Delsarte–Yudin and Cohn–Woo three-point bounds for 55 particles on the sphere S⁴ with the Riesz repulsion 1/r²

N = 55 classical particles lie on the unit sphere in ℝ⁵, and r is the chord between two. The energy E sums 1/r² over all 1485 pairs, and E₀ is its minimum.

Bounds are rounded outwards (lower ones down, upper ones up) after allowing for numerical error, which can move even a round value. The percentages that pairs and triples leave or close come from the printed bounds, and shares of the slack are rounded so that they add up.

With t = x·y = 1 − r²/2, a pair has f(t) = 1/(2 − 2t). The zonal polynomials of S⁴ are P₁ = t, P₂ = (5t² − 1)/4, P₃ = (7t³ − 3t)/4, P₄ = (21t⁴ − 14t² + 1)/8, P₅ = (33t⁵ − 30t³ + 5t)/8, P₆ = (429t⁶ − 495t⁴ + 135t² − 5)/64, P₇ = (715t⁷ − 1001t⁵ + 385t³ − 35t)/64, … By the addition theorem, each structure factor S_k = 1 + (2/55) Σ_pairs P_k(t) is a sum of squares. For h = Σ c_k P_k,
E = 1512.5 c₀ − 27.5 h(1) + Σ_pairs (f − h) + 27.5 Σ_(k≥1) c_k S_k,
so E₀ ≥ 1512.5 c₀ − 27.5 h(1) if h ≤ f and c₁, c₂, … ≥ 0.

Where should h touch f? The uniform moments are ⟨t^j⟩ = 0, 1/5, 0, 3/35, 0, 1/21, 0, … If S₁ to S_m vanished, a particle's 54 partners would have Σ t^j = 55⟨t^j⟩ − 1 = −1, 10, −1, 26/7, −1, 34/21, −1, … up to j = m. Rule m, the Gauss or Radau quadrature for these sums, puts w partners at each root t of a polynomial. As f's derivatives are nonnegative, its Hermite interpolant there is an h ≤ f. Each has c_k ≥ 0, and proves E₀ ≥ 27.5 Σ w f. The last column is the rule's own 1 + Σ w P_(m+1)(t), which no real configuration can make negative. All entries are calculated from the unrounded t and w.
m | polynomial | t (w) | f(t) | lower bound | S_(m+1)
1 | 54t + 1 | −0.019 (54) | 0.4909 | 728 | −12
2 | (t + 1)(53t − 9) | −1 (8.69), 0.170 (45.31) | 0.2500, 0.6023 | 810 | −13
3 | 49t² + 4t − 9 | −0.471 (25.6), 0.390 (28.4) | 0.3398, 0.8193 | 879.0 | −4.7
4 | (t + 1)(63t² − 10t − 9) | −1 (2.41), −0.307 (29.28), 0.466 (22.32) | 0.2500, 0.3826, 0.9356 | 898.7 | −4.1
5 | 49t³ + 14t² − 17t − 2 | −0.699 (10.11), −0.111 (26.67), 0.524 (17.22) | 0.2943, 0.4499, 1.051 | 909.68 | −0.57
6 | (t + 1)(105t³ + 21t² − 35t − 3) | −1 (0.42), −0.647 (11.26), −0.083 (25.65), 0.530 (16.67) | 0.2500, 0.3036, 0.4616, 1.064 | 910.46 | 2.7
At m = 7, 21t⁴ + 84t³ + 14t² − 28t − 3 has a root outside (−1, 1). Rule 6 has S₈ = 3.9, S₉ = −1.5, S₁₀ = 0.088, S₁₁ = 1.3, S₁₂ = 1.5. Imposing S_k ≥ 0 up to k = 22 gives 910.74.

For an explicit h of degree 6, round the nodes to −1, −0.6, −0.6, −0.1, −0.1, 0.5, 0.5 (doubled where h is tangent). Calculated unrounded and shown to 5 decimals, f's divided differences are
order 0: 0.25, 0.3125, 0.3125, 0.45455, 0.45455, 1, 1
order 1: 0.15625, 0.19531, 0.28409, 0.41322, 0.90909, 2
order 2: 0.09766, 0.17756, 0.25826, 0.82645, 1.81818
order 3: 0.08878, 0.16142, 0.51653, 1.65289
order 4: 0.08071, 0.32283, 1.03306
order 5: 0.16142, 0.64566
order 6: 0.32283
h = 0.25 + 0.15625(t + 1) + 0.09766(t + 1)(t + 0.6) + 0.08878(t + 1)(t + 0.6)² + 0.08071(t + 1)(t + 0.6)²(t + 0.1) + 0.16142(t + 1)(t + 0.6)²(t + 0.1)² + 0.32283(t + 1)(t + 0.6)²(t + 0.1)²(t − 0.5)
= 0.49971 + 0.4938t + 0.46491t² + 0.49845t³ + 0.7296t⁴ + 0.77479t⁵ + 0.32283t⁶
= 0.6706 + 0.8919 P₁ + 0.87844 P₂ + 0.68732 P₃ + 0.41985 P₄ + 0.18783 P₅ + 0.04816 P₆.
Here f − h = (t + 1)(t + 0.6)²(t + 0.1)²(t − 0.5)² f⁽⁷⁾(ξ)/5040 ≥ 0, h(1) = 3.7841 and E₀ ≥ 910.2.

Could real particles follow rule 6? Call its shells A, B, C, D. The polynomials ℓ_a = Σ ℓ_ak P_k that are 1 on shell a and 0 on the others are −0.0231 − 0.1923 P₁ − 0.3231 P₂ − 1.1538 P₃, 0.2836 − 0.267 P₁ + 1.8886 P₂ + 2.4392 P₃, 0.3776 − 0.6379 P₁ − 2.8179 P₂ − 1.8024 P₃, 0.3618 + 1.0972 P₁ + 1.2524 P₂ + 0.517 P₃. Sums of their products would be uniform averages, so a pair in shell c, at t, would carry 55 Σ ℓ_ak ℓ_bk P_k(t)/n_k − ℓ_a(1)δ_bc − ℓ_b(1)δ_ac triangles with the other sides a and b, where n_k = 1, 5, 14, 30 counts harmonics. The table uses the unrounded t and ℓ, and takes each triangle on one of its sides.
ab on c | Gram determinant | count
AA on A | −4 | 0.976
AB on A | −2.712 | −2.506
AC on A | −1.174 | 2.816
AD on A | −0.221 | −1.863
BB on A | −1.674 | 6.744
BC on A | −0.533 | −8.83
BD on A | −0.014 | 15.848
CC on A | −0.028 | 28.605
CD on A | −0.2 | 3.058
DD on A | −1.125 | −0.37
BB on B | −0.797 | −0.82
BC on B | 0.086 | 3.755
BD on B | 0.326 | 7.066
CC on B | 0.559 | 13.536
CD on B | 0.35 | 8.689
DD on B | −0.345 | 0.323
CC on C | 0.978 | 10.068
CD on C | 0.712 | 8.168
DD on C | 0.384 | 4.642
DD on D | 0.455 | 8.325
The count is negative for AB on A, AD on A, BC on A, DD on A and BB on B. The count is positive, although a negative determinant forbids the triangle, for AA on A, AC on A, BB on A, BD on A, CC on A, CD on A and DD on B.

For three distinct particles x, y, z let u = x·y, v = x·z, p = y·z − uv and q = (1 − u²)(1 − v²). The zonal polynomials of the azimuths about x become Q₀ = 1, Q₁ = p, Q₂ = (4p² − q)/3, Q₃ = 2p³ − pq, Q₄ = (16p⁴ − 12p²q + q²)/5, Q₅ = (16p⁵ − 16p³q + 3pq²)/3, … Averaged over triples, M_k[i, j] = 53⟨u^i v^j Q_k⟩ + ⟨u^(i+j) (1 − u²)^k⟩ is positive semidefinite, by the same addition theorem, and the Gram determinant requires q ≥ p². A semidefinite program adds this up to total degree D, and interval arithmetic verifies its bound.
D | moments | nearest shells t (w) with w > 0.06, uncertified | lower bound | seconds
12 | 101 | …, −0.6 (3.2), −0.34 (7.6), −0.04 (21), 0.53 (15.7), 0.58 (0.6) | 910.79 | 1.5
14 | 146 | …, −0.28 (10.4), −0.03 (16.9), 0.16 (1.4), 0.53 (15.7), 0.61 (0.3) | 910.97 | 2.0
16 | 203 | …, −0.39 (6.2), −0.13 (13.2), 0.04 (10.3), 0.36 (0.5), 0.54 (15.6) | 911.14 | 17

The best of 1000 numerical descents has, numerically, 17 kinds of site, with t from −0.926 to 0.637. Its verified energy gives 911.14 ≤ E₀ ≤ 912.66. Random positions average 1113.8, so the correlation energy (the amount that the upper bound saves) is 201.1. Pairs alone leave 0.95% of the correlation energy. Triples close 2.6% of that at D = 12, 12.0% at D = 14 and 20.8% at D = 16, leaving 0.76%.

At D = 16 the gain over pairs (uncertified) falls to 94% without q ≥ p², 37% without M₁, 69% without M₂, 59% without M₃, 84% without M₄ and 88% without M₅. It stays above 95% without M₀. These tests don't cover the other constraints. S₁ to S₁₀ are 0, 0, 0, 0.00019, 0.0020, 0.081, 3.2, 2.1, 0.24, 0.23 in the relaxed optimum (where 0 means under 10⁻⁴) and 4.4×10⁻⁷, 0.00098, 0.0019, 0.0062, 0.023, 0.36, 3.0, 1.7, 0.33, 0.76 in the trial. On the trial, the certificate's slack comes from penalized triangles (48%), M₅ (15%), M₄ (14%), M₂ (11%), M₃ (7%) and smaller terms (5%). No pair's slack can exceed the gap, so interval bounds on it show that a ground state has every r ≥ 0.36.